Delsarte–Yudin bounds for 20 particles on the sphere S² with the flat-topped repulsion exp(−r⁴)

N = 20 classical particles lie on the unit sphere in ℝ³, and r is the chord between two. The energy E sums exp(−r⁴) over all 190 pairs, and E₀ is its minimum. Particles may coincide.

Bounds are rounded outwards (lower ones down, upper ones up). Gaps and the slack on the trial come from the printed bounds, and shares of the slack are rounded so that they add up.

Write exp(−r⁴) as f(t), with t = x·y = 1 − r²/2. The zonal polynomials of S² are P₁ = t, P₂ = (3t² − 1)/2, P₃ = (5t³ − 3t)/2, P₄ = (35t⁴ − 30t² + 3)/8, P₅ = (63t⁵ − 70t³ + 15t)/8, … By the addition theorem, each structure factor S_k = 1 + (1/10) Σ_pairs P_k(t) is a sum of squares. For h = Σ c_k P_k,
E = 200 c₀ − 10 h(1) + Σ_pairs (f − h) + 10 Σ_(k≥1) c_k S_k,
so E₀ ≥ 200 c₀ − 10 h(1) if h ≤ f and c₁, c₂, … ≥ 0. Numerically f = 0.222 + 0.477 P₁ + 0.378 P₂ + 0.106 P₃ − 0.0748 P₄ − 0.0915 P₅ − 0.0347 P₆ + … The negative P₄ term rules out h = f.

Linear programs find h, and interval arithmetic proves h ≤ f. The dual optimum (uncertified) gives a particle w partners at each contact point t, and its first negative S_k shows the least degree worth trying next.
degree | t (w) with w ≥ 0.01 | f(t) | lower bound | next S_k ≤ −0.002 (k ≤ 30) | seconds
1 | −0.053 (19) | 0.012 | 2.2 | S₂ = −8.4 | 0.04
2 | −1 (4.7), 0.259 (14.3) | 1×10⁻⁷, 0.111 | 15.9 | S₃ = −8.6 | 0.04
3 | −0.793 (5.7), 0.15 (11.5), 1 (1.8) | 3×10⁻⁶, 0.056, 1 | 24.50 | S₆ = −1.4 | 0.04
6 | −1 (0.51), −0.752 (5.4), 0.162 (11.3), 1 (1.8) | 1×10⁻⁷, 5×10⁻⁶, 0.06, 1 | 24.59 | S₇ = −0.60 | 0.03
8 | −0.888 (2.4), −0.689 (3.6), 0.16 (11.2), 1 (1.8) | 6×10⁻⁷, 1×10⁻⁵, 0.059, 1 | 24.63 | S₂₀ = −0.47 | 0.03
20 | −0.897 (1.9), −0.812 (0.79), −0.683 (3.3), 0.16 (11.2), 1 (1.8) | 6×10⁻⁷, 2×10⁻⁶, 1×10⁻⁵, 0.059, 1 | 24.63 | – | 0.06

The best of 300 descents puts the particles on 8 sites, to within r = 0.02: 4 sites holding 3 and 4 sites holding 2. Pairs of sites lie at t = −0.859 (×2), −0.760 (×4), −0.687 (×4), −0.071 (×4), 0.220 (×8), 0.319 (×4), 0.374 (×2). Its S_k start 0, 0.012, 0.15, 3.4, 6.8, 0.44. Its verified energy gives 24.63 ≤ E₀ ≤ 26.02. Random positions average 42.10, so the correlation energy (the amount that the upper bound saves) is 16.08. Relative to the correlation energy, the gap is 148% at degree 1, 63% at 2, 9.5% at 3, 8.9% at 6, 8.6% at 8 and 8.6% at 20.

A short certificate is exactly
h = 0.1719 + 0.389 P₁ + 0.322 P₂ + 0.117 P₃,
with h ≤ f proved on 11 subintervals. It has h(1) = 0.9999 against f(1) = 1, so E₀ ≥ 24.38. Its slack on the trial is 1.64. From unrounded values, the S_k supply 12.9% of that, including S₂ (2.3%) and S₃ (10.6%). The table shares out the rest, assigning the trial's pairs to the nearest local minimum of f − h.
t | P₁, P₂, P₃ | f | h | pairs | share of slack
−0.795 | −0.795, 0.448, −0.064 | 3×10⁻⁶ | −0.0005 | 58 | 5.4%
0.15 | 0.15, −0.466, −0.217 | 0.0556 | 0.0548 | 116 | 81.6%
1 | 1, 1, 1 | 1.0000 | 0.9999 | 16 | 0.1%

The same h gives E₀ ≥ 0.08595N² − 0.49995N for every N.
N | lower | trial's sites × occupancy | upper
18 | 18.84 | 6×3 | 19.98
19 | 21.52 | 5×3 + 2×2 | 23.13
20 | 24.38 | 4×3 + 4×2 | 26.02
21 | 27.40 | 5×3 + 3×2 | 29.24
22 | 30.60 | 6×3 + 2×2 | 32.54

Must particles come close? If all pairs have r ≥ r₀, h ≤ f is only needed there, and degree 30 gives E ≥ 24.90 for r₀ = 0.1, E ≥ 25.82 for r₀ = 0.2 and E ≥ 27.17 for r₀ = 0.3. The last exceeds the upper bound, so every ground state has a pair with r < 0.3.